Borromean windows of AABB and its parts, in two-Yukawa wells

Particles move in the three-dimensional continuum at zero total momentum, with H = Σkᵢpᵢ² + gΣxᵢⱼ v(rᵢⱼ), p = −i∇ and v(r) = 2 exp(−3r)/r − exp(−r)/r. Here k = ħ²/2m is 1/5 for A and 1 for B, and x is 0 for AA, 1 for AB and 1.3 for BB. Like particles are bosons. For AAB, ABB and AABB, numbered as written, bound the critical g above which H has negative spectrum. Which can be bound while none of their parts is?

Bounds are rounded outwards (lower ones down, upper ones up), which can only narrow a proved window. The table's ratios come from the printed bounds, and are also rounded outwards.

Counting nodes at zero energy shows that p² + gv first binds at g₀ ∈ [2.9453, 2.9454]. So a pair binds at g₀(kᵢ + kⱼ)/x, which is in [3.534, 3.535] for AB and [4.531, 4.532] for BB.
If the kinetic energy T is at least Σaᵢⱼpᵢⱼ², with each pᵢⱼ conjugate to rᵢⱼ, then H ≥ 0 for g ≤ g₀ min(a/x). The naive shares (kᵢ + kⱼ)/(number of bodies − 1) drop each pair's overall motion, and Hall and Post's (kᵢ + kⱼ)(mᵢ + mⱼ)/Σm do not. Better still, take a simplex with squared edges Dᵢⱼ, put (Dⱼₗ − Dᵢₗ)/2Dᵢⱼ of each spectator's pₗ into pᵢⱼ, match T whenever pᵢ = −pⱼ and the rest vanish, and tune D until a is nearly proportional to x. Shares and their equations are exact rationals, used unrounded, and decimals of a/x are rounded down. In the other direction, a trial state has negative energy above g = ⟨T⟩/⟨−Σxv⟩.

AAB. For AB, the naive a/x = 3/5 gives 1.767, and Hall and Post's 0.6545 gives 1.927. Edges D₁₂ = 24 and D₁₃ = 26 give p₁₂ = (p₁ − p₂)/2 and p₁₃ = (p₁ − p₃)/2 + (1/26)p₂. Matching needs
a₁₂ + 0.4260 a₁₃ ≈ 0.4
(1/4) a₁₂ + 1.2899 a₁₃ ≈ 1.2
so T = 0.004 p₁₂² + 0.9295 (p₁₃² + p₂₃²). Now a/x ≥ 0.9295, and nothing binds up to 2.737.

ABB. For AB and BB, the naive a/x = (3/5, 10/13) gives 1.767, and Hall and Post's (36/35, 0.4395) gives only 1.294. Edges D₁₂ = 25 and D₂₃ = 36 give p₁₂ = (p₁ − p₂)/2 + (11/50)p₃ and p₂₃ = (p₂ − p₃)/2. Matching needs
(674/625) a₁₂ + (1/4) a₂₃ = 6/5
(648/625) a₁₂ + a₂₃ = 2
so T = (875/1024) (p₁₂² + p₁₃²) + (713/640) p₂₃². Now a/x ≥ (0.8544, 0.8569), and nothing binds up to 2.516.

AABB. For AB and BB, the naive a/x = (2/5, 20/39) gives 1.178, and Hall and Post's (3/5, 10/39) gives only 0.755. Edges D₁₂ = 34, D₁₃ = 44 and D₃₄ = 58 give p₁₂ = (p₁ − p₂)/2, p₁₃ = (p₁ − p₃)/2 + (5/44)p₂ + (7/44)p₄ and p₃₄ = (p₃ − p₄)/2. Matching needs
a₁₂ + (289/484) a₁₃ = 2/5
(1/4) a₁₂ + (1447/968) a₁₃ + (1/4) a₃₄ = 6/5
(841/484) a₁₃ + a₃₄ = 2
so T = (1/147) p₁₂² + (484/735) (p₁₃² + p₁₄² + p₂₃² + p₂₄²) + (629/735) p₃₄². Now a/x ≥ (0.6585, 0.6582), and nothing binds up to 1.938.

Sums of correlated Gaussians (their number and time in brackets) give upper bounds. The last column is the critical g relative to the g at which one of the cluster's pairs first binds, so it is at most 1.
cluster | critical g ≥ | ≤, small basis | ≤, large basis | ratio
AAB | 2.737 | 3.214 (8, 0.1 s) | 3.192 (32, 1.3 s) | [0.774, 0.904]
ABB | 2.516 | 3.053 (8, 0.2 s) | 3.015 (32, 1.8 s) | [0.711, 0.854]
AABB | 1.938 | 2.481 (10, 0.6 s) | 2.465 (48, 12 s) | [0.548, 0.698]
AAB is bound with no bound part for 3.192 < g ≤ 3.534. ABB is bound with no bound part for 3.015 < g ≤ 3.534. AABB is bound with no bound part for 2.465 < g ≤ 2.516.